How much do the electrons of Gd⁴⁵⁺ repel?

Gd⁴⁵⁺ (potassium-like gadolinium) has 19 electrons and a fixed nucleus, with H = Σᵢ(−½∇ᵢ² − 64/rᵢ) + W (continuum, nonrelativistic, atomic units), where W sums 1/rᵢⱼ over 171 pairs. Bound ⟨W⟩ and ⟨Σ1/rᵢ⟩ in an exact ground state, of energy E.

Bounds are rounded outwards (lower ones down, upper ones up). The gap and percentages come from the printed numbers.

The Hartree–Fock determinant [Ar] 3d ²D gives E ≤ −9051. So for any number t, a lower bound L on H + tW gives, in the ground state, t⟨W⟩ ≥ L − E ≥ L + 9051. Smearing the 19 electrons to Gaussians of width s lowers their repulsion, and their difference from a screening charge (charges q shaped like exp(−r²/a²)) has a positive Coulomb energy. Dropping that square gives Onsager's inequality W ≥ Σᵢu(rᵢ) − D, with u(r) = maxₛ[Σq erf(r/√(a² + s²))/r − 1/(√(2π)s)] and D = ΣΣqq′/√(π(a² + a′²)). That leaves independent electrons, whose lowest levels we add up. At t = 0, (q, a) = (1.9, 0.024), (6.5, 0.069), (10.5, 0.2) gives D ≤ 1190.72 (the unrounded sum of self-energies near 60.0, 244, 220 and cross terms near 191, 112, 364). At a few radii, with one term for each Gaussian and the smeared electron's self-energy last, adding the terms as rounded:

r | best s | u(r) | screened charge 64 − ru
0.01 | 0.016 | 71 + 103 + 59 − 25 = 208 | 61.9
0.02 | 0.018 | 62 + 100 + 59 − 22 = 199 | 60.0
0.05 | 0.027 | 36.1 + 85.8 + 57.5 − 14.8 = 164.6 | 55.8
0.1 | 0.045 | 18.9 + 59.4 + 53.5 − 8.9 = 122.9 | 51.7
0.2 | 0.083 | 9.5 + 32.2 + 42.4 − 4.8 = 79.3 | 48.1
0.5 | 0.22 | 3.79 + 12.97 + 20.63 − 1.81 = 35.58 | 46.2

Lower bounds on the filled levels of −½∇² − 64/r + u are 1s² −1853.80, 2s² −382.07, 2p⁶ −370.87, 3s² −147.87, 3p⁶ −143.34, 3d −135.74, so E ≥ −7988.48 − 1190.72 ≥ −9180. That gap, 129 or 1.4% of the upper bound's size, gets divided by t, so t can't be small, while a large t distorts the atom.

The ground state's kinetic energy is |E| (virial theorem), so rescaling it gives the sharper 2|E| − t⟨W⟩ ≤ 2√(|E||L|). As |E| − √(|E||L|) grows with |E| here, 9051 may stand for |E|. The table shows both versions.

t | L | ⟨W⟩, plain | ⟨W⟩, rescaled
−1 | −10240 | ≤ 1189 | ≤ 1153
−0.95 | −10185 | ≤ 1194 | ≤ 1159
−0.7 | −9911 | ≤ 1229 | ≤ 1201
−0.5 | −9697 | ≤ 1292 | ≤ 1270
−0.2 | −9383 | ≤ 1660 | ≤ 1646
0.3 | −8883 | ≥ 560 | ≥ 562
0.7 | −8503 | ≥ 782 | ≥ 795
1 | −8230 | ≥ 821 | ≥ 840
1.5 | −7798 | ≥ 835 | ≥ 866
2 | −7399 | ≥ 826 | ≥ 867
3 | −6720 | ≥ 777 | ≥ 834

At t = −1, the repulsion is gone, and L = −64²(2/2 + 8/8 + 9/18). Hence ⟨W⟩ ≤ 2(9051 − √(9051 × 10240))/(−1) ≤ 1153.

At t = 2, with u and D multiplied by 3, (q, a) = (2, 0.026), (7, 0.085), (9.7, 0.31) gives 3D ≤ 2696.66 (the unrounded sum of self-energies near 184, 690, 363 and cross terms near 533, 211, 715) and, per electron, the lower bounds 1s² −1563.93, 2s² −187.37, 2p⁶ −162.09, 3s² −32.09, 3p⁶ −24.86, 3d −13.01, so H + tW ≥ −4701.49 − 2696.66 ≥ −7399. Hence ⟨W⟩ ≥ 2(9051 − √(9051 × 7399))/2 ≥ 867.

So 867 ≤ ⟨W⟩ ≤ 1153, around the determinant's 1122. The width is 25% of that value and 2.2 times the energy gap, and rescaling removed 19% of the plain interval. The virial theorem also gives 64⟨Σ1/rᵢ⟩ = ⟨W⟩ + 2|E|, so ⟨Σ1/rᵢ⟩ is between (867 + 18102)/64 ≥ 296.3 and (1153 + 18360)/64 ≤ 304.9. The determinant has 2 × 63.47 + 2 × 14.93 + 6 × 14.90 + 2 × 6.09 + 6 × 6.02 + 1 × 5.93 ≈ 300.4, subshell by subshell. The ratio of repulsion to nuclear attraction, ⟨W⟩/(⟨W⟩ + 2|E|), lies between 0.045 and 0.060.